CO¹³⁺ at a bond length of 0.8, 3sσ state: a lower bound for an excited state, by cutting at its nodes

An electron moves around two fixed nuclei on the z axis: A, of charge 8, at z = −0.4, and B, of charge 6, at z = 0.4. Its distances are a from A and b from B. In atomic units, without the constant Coulomb energy between A and B,
  H = −∇²/2 + V, with V = −8/a − 6/b.
Use the prolate spheroidal coordinates λ = 5(a + b)/4 and μ = 5(a − b)/4, and let p = λ² − μ², so that λ ≥ 1, −1 ≤ μ ≤ 1 and V = 5μ/p − 35λ/p. The eigenfunctions with angular momentum 0 about the axis can be taken to be a function of λ times a function of μ. E is the energy of the one with two nodes in λ and no nodes in μ, named here by its united-atom limit. Numerically, E ≈ −6.94198 (computed). The task is to prove E ≥ −6.96 without a basis set.

On functions of λ and μ, 0.32p(H + 6.96) acts as the sum of
  L = −(λ² − 1)∂²/∂λ² − 2λ∂/∂λ + 2.2272λ² − 11.2λ and
  M = −(1 − μ²)∂²/∂μ² + 2μ∂/∂μ + 1.6μ − 2.2272μ².
Let F be L's eigenvalue with two nodes, and G be M's with no nodes. If −6.96 is replaced by a higher energy, F + G falls, because p > 0, and it vanishes at E. So the claim is that F + G ≥ 0. Numerically F ≈ 1.4066 and G ≈ −1.3656, so the two lower bounds can afford to lose 0.0410 between them.

To bound an eigenvalue with n nodes, cut the range at any n points. Vanishing there is n conditions, so by the min–max principle the eigenvalue is at least the lowest of the pieces' own lowest eigenvalues, for functions that vanish at the cuts. Nothing is lost if the cuts are at the true nodes. By Barta's inequality, a piece's lowest eigenvalue is at least the infimum of w = Lφ/φ, or Mφ/φ, for any smooth φ that is positive inside it. Take φ to be exp(−S) times a factor that vanishes at the cuts, with separate coefficients in S on each piece. Each round works on one variable, and first tries moving its cuts, if any are free to move. If there are none, or that wins back too little of the loss, it adds a term instead. The terms to try are drawn at random from a short list. They are judged by the total over the pieces, since moving the cuts can share out a gain. Optimized values are only computed. The losses come from the printed numbers, as does the final percentage, which is rounded up.

A hydrogen-like 3s orbital with this energy has its radial nodes at r ≈ 0.170 and 0.634. At that distance from the axis in the midplane, λ = √(1 + 6.25r²), so first cut at λ = 1.1 and 1.9. With only λ in S, some piece has no bound (computed), so include ln(λ) too.
On 1 ≤ λ ≤ 1.1, with φ = (1.1 − λ) exp(−αλ − β ln(λ)),
  w = −β(λ² − 1)/λ² + 2β + (2α − 11.2)λ + 2.2272λ² − 2β(λ² − 1)/(λ(1.1 − λ)) − 2α(λ² − 1)/(1.1 − λ) + 2λ/(1.1 − λ) − (β/λ + α)²(λ² − 1).
The best choice is α ≈ 8.86 and β ≈ −4.08, for which inf w ≈ 20.6.
On 1.1 ≤ λ ≤ 1.9, with φ = (1.9 − λ)(λ − 1.1) exp(−αλ − β ln(λ)),
  w = −β(λ² − 1)/λ² + 2β + (2α − 11.2)λ + 2.2272λ² + 2β(3 − 2λ)(λ² − 1)/(λ(1.9 − λ)(λ − 1.1)) − (2 + 6λ − 6λ²)/((1.9 − λ)(λ − 1.1)) + 2α(3 − 2λ)(λ² − 1)/((1.9 − λ)(λ − 1.1)) − (β/λ + α)²(λ² − 1).
The best choice is α ≈ −3.14 and β ≈ 7.85, for which inf w ≈ 0.3.
On λ ≥ 1.9, with φ = (λ − 1.9) exp(−αλ − β ln(λ)),
  w = −β(λ² − 1)/λ² + 2β + (2α − 11.2)λ + 2.2272λ² + 2β(λ² − 1)/(λ(λ − 1.9)) + 2α(λ² − 1)/(λ − 1.9) − 2λ/(λ − 1.9) − (β/λ + α)²(λ² − 1).
The best choice is α ≈ 1.44 and β ≈ −1.34, for which inf w ≈ −5.4.

μ needs no cut.
On −1 ≤ μ ≤ 1, with φ = exp(−αμ),
  w = −α²(1 − μ²) + (1.6 − 2α)μ − 2.2272μ².
The best choice is α ≈ 0.800, for which inf w ≈ −2.23.

Round 1. The bounds lose 6.8 on F and 0.86 on G, so work on F. The lowest piece is λ ≥ 1.9. A piece's level rises as it shrinks, so adjust the cuts numerically, towards equal bounds. Rounded, the new cuts are at λ = 1.297 and 2.567, and inf w on the pieces is 1.138, 1.179 and 1.150.

Round 2. The bounds lose 0.27 on F and 0.86 on G, so work on G. The best S is about 0.8μ, for which w is −1.93, −1.04, −0.64, −0.89 and −1.66 at μ = −0.9, −0.5, 0, 0.4 and 0.8. Try another term in S:
  term | inf w
  μ² | −1.4900
  ln(2 − μ) | −1.3796
  1/(2 − μ) | −1.3955
  μ⁴ | −1.6729
Keep ln(2 − μ), so that S = αμ + β ln(2 − μ).

Round 3. The bounds lose 0.27 on F and 0.014 on G, so work on F. An attempt to move the cuts gains little. The piece whose bound is furthest below its own computed level is λ ≥ 2.567, where the best S is about 1.4923λ − 2.1 ln(λ), for which w is 70.00, 2.59, 1.15, 2.86 and 7.34 at λ = 2.6, 3.1, 3.9, 6 and 10.2. Try another term in S:
  term | inf w on each piece
  λ² | 1.151, 1.197, 1.150
  ln(1 + λ) | 1.150, 1.200, 1.752
  1/λ | 1.150, 1.201, 1.767
On the unbounded piece, λ² or λ³ would send w to −∞, so neither is ever used there, and the last entry in such a row is just the old bound.
Keep 1/λ, which has the highest total, so that S = αλ + β ln(λ) + γ/λ.

Round 4. The bounds lose 0.26 on F and 0.014 on G, so work on F. The lowest piece is 1 ≤ λ ≤ 1.297. A piece's level rises as it shrinks, so adjust the cuts numerically, towards equal bounds. Rounded, the new cuts are at λ = 1.2901 and 2.537, and inf w on the pieces is 1.3910, 1.3899 and 1.3904.

The bounds are now about 1.3899 and −1.3796, whose sum is safely positive. So it is enough to prove F ≥ 1.385 and G ≥ −1.385. On each piece, try subsets of the terms, and keep the fewest that leave room for rounding. Round their coefficients one at a time, optimizing the rest again. With these rounded coefficients, each piece's inequality is one for a polynomial on an interval, and is proved by Bernstein subdivision:
  1 ≤ λ ≤ 1.2901: φ = (1.2901 − λ) exp(−S) with S = 3.365λ − 2.63 ln(λ) − 1/λ gives w ≥ 1.385
  1.2901 ≤ λ ≤ 2.537: φ = (2.537 − λ)(λ − 1.2901) exp(−S) with S = 1.462λ − 0.57 ln(λ) − 0.2/λ gives w ≥ 1.385
  λ ≥ 2.537: φ = (λ − 2.537) exp(−S) with S = 1.3853λ − 0.67 ln(λ) + 4/λ gives w ≥ 1.385
  −1 ≤ μ ≤ 1: φ = exp(−S) with S = 1.75μ + 1.56 ln(2 − μ) gives w ≥ −1.385
Hence F + G ≥ 0, and E ≥ −6.96, which is within 0.26% of the computed E.